Sharing out the kinetic energy in H₈⁷⁺ as a piece of the simple cubic lattice

Nuclei 1–8, each of charge 1, are fixed at (0,0,1), (0,1,0), (0,1,1), (0,2,0), (1,1,1), (1,2,0), (1,2,1) and (2,2,1), in units of 0.6. An electron in ℝ³, at distances r₁, …, r₈ from them, has H = −½Δ − 1/r₁ − … − 1/r₈ in atomic units. How well do fragments of fewer than 8 nuclei bound its ground energy E from below?

Bounds are rounded outwards (lower ones down, upper ones up). Gaps, and the percentages of them closed, come from the printed bounds.

The point group Cs makes the sites within {1,8}, {2,6} and {3,7} equivalent. The distances are
site | to 1 | to 2 | to 3 | to 4 | to 5 | to 6 | to 7 | to 8
1 | 0 | 0.849 | 0.6 | 1.34 | 0.849 | 1.47 | 1.34 | 1.70
2 | 0.849 | 0 | 0.6 | 0.6 | 0.849 | 0.849 | 1.04 | 1.47
3 | 0.6 | 0.6 | 0 | 0.849 | 0.6 | 1.04 | 0.849 | 1.34
4 | 1.34 | 0.6 | 0.849 | 0 | 1.04 | 0.6 | 0.849 | 1.34
5 | 0.849 | 0.849 | 0.6 | 1.04 | 0 | 0.849 | 0.6 | 0.849

If H is an average of Hamiltonians with charges on fewer sites, E is at least the average of their ground energies, since H's ground state is a trial state for each of these fragments. If each fragment's weight is shared among its images under Cs, it's enough to match the total charges 2 on {1,8}, 2 on {2,6}, 2 on {3,7}, 1 on {4} and 1 on {5}. Single atoms do best with charge 8 each and the weights 1/4, 1/4, 1/4, 1/8 and 1/8, which gives E ≥ −32. For more sites, a search with linear programs picks weights, and charges in steps of 0.5. Beyond pairs it skips some sets of sites, favouring the most spread out. Pairs are certified in spheroidal coordinates, larger fragments by Birman–Schwinger.

With nearest-neighbour pairs:
−½Δ − 5/r₁ − 3/r₃ (sites 0.6 apart) ≥ −17.81, weight 2/5
−½Δ − 5/r₂ − 3/r₃ (sites 0.6 apart) ≥ −17.81, weight 1/15
−½Δ − 5/r₂ − 3/r₄ (sites 0.6 apart) ≥ −17.81, weight 1/3
−½Δ − 3/r₃ − 5/r₅ (sites 0.6 apart) ≥ −17.81, weight 1/5
The charges add up: (2/5)(5) = 2 on {1,8}; (1/15)(5) + (1/3)(5) = 2 on {2,6}; (2/5)(3) + (1/15)(3) + (1/5)(3) = 2 on {3,7}; (1/3)(3) = 1 on {4}; (1/5)(5) = 1 on {5}. So E ≥ −(2/5)(17.81) − (1/15)(17.81) − (1/3)(17.81) − (1/5)(17.81) ≥ −17.81.

With all pairs:
−½Δ − 4/r₁ − 4/r₆ (sites 1.47 apart) ≥ −10.94, weight 1/4
−½Δ − 4/r₁ − 4/r₇ (sites 1.34 apart) ≥ −11.29, weight 1/4
−½Δ − 4/r₂ − 4/r₇ (sites 1.04 apart) ≥ −12.53, weight 1/4
−½Δ − 4/r₄ − 4/r₅ (sites 1.04 apart) ≥ −12.53, weight 1/4
The charges add up: (1/4)(4) + (1/4)(4) = 2 on {1,8}; (1/4)(4) + (1/4)(4) = 2 on {2,6}; (1/4)(4) + (1/4)(4) = 2 on {3,7}; (1/4)(4) = 1 on {4}; (1/4)(4) = 1 on {5}. So E ≥ −(1/4)(10.94) − (1/4)(11.29) − (1/4)(12.53) − (1/4)(12.53) ≥ −11.83.

With triples:
−½Δ − 2.5/r₁ − 2.5/r₂ − 3/r₇ (sites 0.849, 1.34, 1.04 apart) ≥ −9.82, weight 263/630
−½Δ − 2.5/r₁ − 3/r₄ − 2.5/r₅ (sites 1.34, 0.849, 1.04 apart) ≥ −9.82, weight 23/105
−½Δ − 3/r₁ − 2.5/r₄ − 2.5/r₇ (sites 1.34, 1.34, 0.849 apart) ≥ −9.26, weight 11/105
−½Δ − 3.5/r₁ − 3/r₄ − 3/r₇ ≥ −11.76, weight 17/630
−½Δ − 2.5/r₂ − 2/r₃ − 3/r₇ (sites 0.6, 1.04, 0.849 apart) ≥ −10.48, weight 17/210
−½Δ − 2.5/r₂ − 3/r₅ − 2.5/r₆ (sites 0.849, 0.849, 0.849 apart) ≥ −11.40, weight 19/126
The charges add up: (263/630)(2.5) + (23/105)(2.5) + (11/105)(3) + (17/630)(3.5) = 2 on {1,8}; (263/630)(2.5) + (17/210)(2.5) + (19/126)(5) = 2 on {2,6}; (263/630)(3) + (11/105)(2.5) + (17/630)(3) + (17/210)(5) = 2 on {3,7}; (23/105)(3) + (11/105)(2.5) + (17/630)(3) = 1 on {4}; (23/105)(2.5) + (19/126)(3) = 1 on {5}. So E ≥ −(263/630)(9.82) − (23/105)(9.82) − (11/105)(9.26) − (17/630)(11.76) − (17/210)(10.48) − (19/126)(11.40) ≥ −10.11.

With quadruples:
−½Δ − 1.5/r₁ − 2/r₃ − 2/r₆ − 2/r₇ (sites 0.6, 1.47, 1.34, 1.04, 0.849, 0.6 apart) ≥ −9.27, weight 1/2
−½Δ − 2.5/r₁ − 2/r₄ − 2/r₅ − 2/r₆ (sites 1.34, 0.849, 1.47, 1.04, 0.6, 0.849 apart) ≥ −10.14, weight 1/2
The charges add up: (1/2)(1.5) + (1/2)(2.5) = 2 on {1,8}; (1/2)(2) + (1/2)(2) = 2 on {2,6}; (1/2)(4) = 2 on {3,7}; (1/2)(2) = 1 on {4}; (1/2)(2) = 1 on {5}. So E ≥ −(1/2)(9.27) − (1/2)(10.14) ≥ −9.71.

All 8 nuclei together, with 9 Sturmian shells each, give −9.1796 ≤ E ≤ −9.1724 in 2.6 s. Gaps are measured from −9.1724.
fragments | site sets tried | lower | gap/(−E) | previous gap closed | added time
atoms | 5 | −32 | 249% | – | –
nearest-neighbour pairs | 4 | −17.81 | 94% | 62% | 0.4 s
all pairs | 16 | −11.83 | 29% | 69% | 0.6 s
triples | 14 | −10.11 | 10% | 65% | 27 s
quadruples | 12 | −9.71 | 5.9% | 43% | 27 s

By weight, the chosen pairs are 1.22 apart, against 0.943 over all 28 pairs. Searching again without one pair and its equivalents takes −11.83 to −12.22 for {4,5}, −12.04 for {2,7}, −12.02 for {1,6} and −12.02 for {1,7}. The pair bound lets each fragment choose its own state, with these uncertified moments:
state | ⟨−½Δ⟩ | ⟨1/r⟩ at 1,8 | ⟨1/r⟩ at 2,6 | ⟨1/r⟩ at 3,7 | ⟨1/r⟩ at 4 | ⟨1/r⟩ at 5
{1,6}, charges 4, 4 | 7.30 | 2.28 | 2.28 | – | – | –
{1,7}, charges 4, 4 | 7.16 | 2.30 | – | 2.30 | – | –
{2,7}, charges 4, 4 | 6.99 | – | 2.44 | 2.44 | – | –
{4,5}, charges 4, 4 | 6.99 | – | – | – | 2.44 | 2.44
all 8 | 2.6 | 1.08 | 1.55 | 1.67 | 1.46 | 1.74
On average they pay 7.11 of kinetic energy for 18.9 of attraction, where the real state pays 2.6 for 11.8.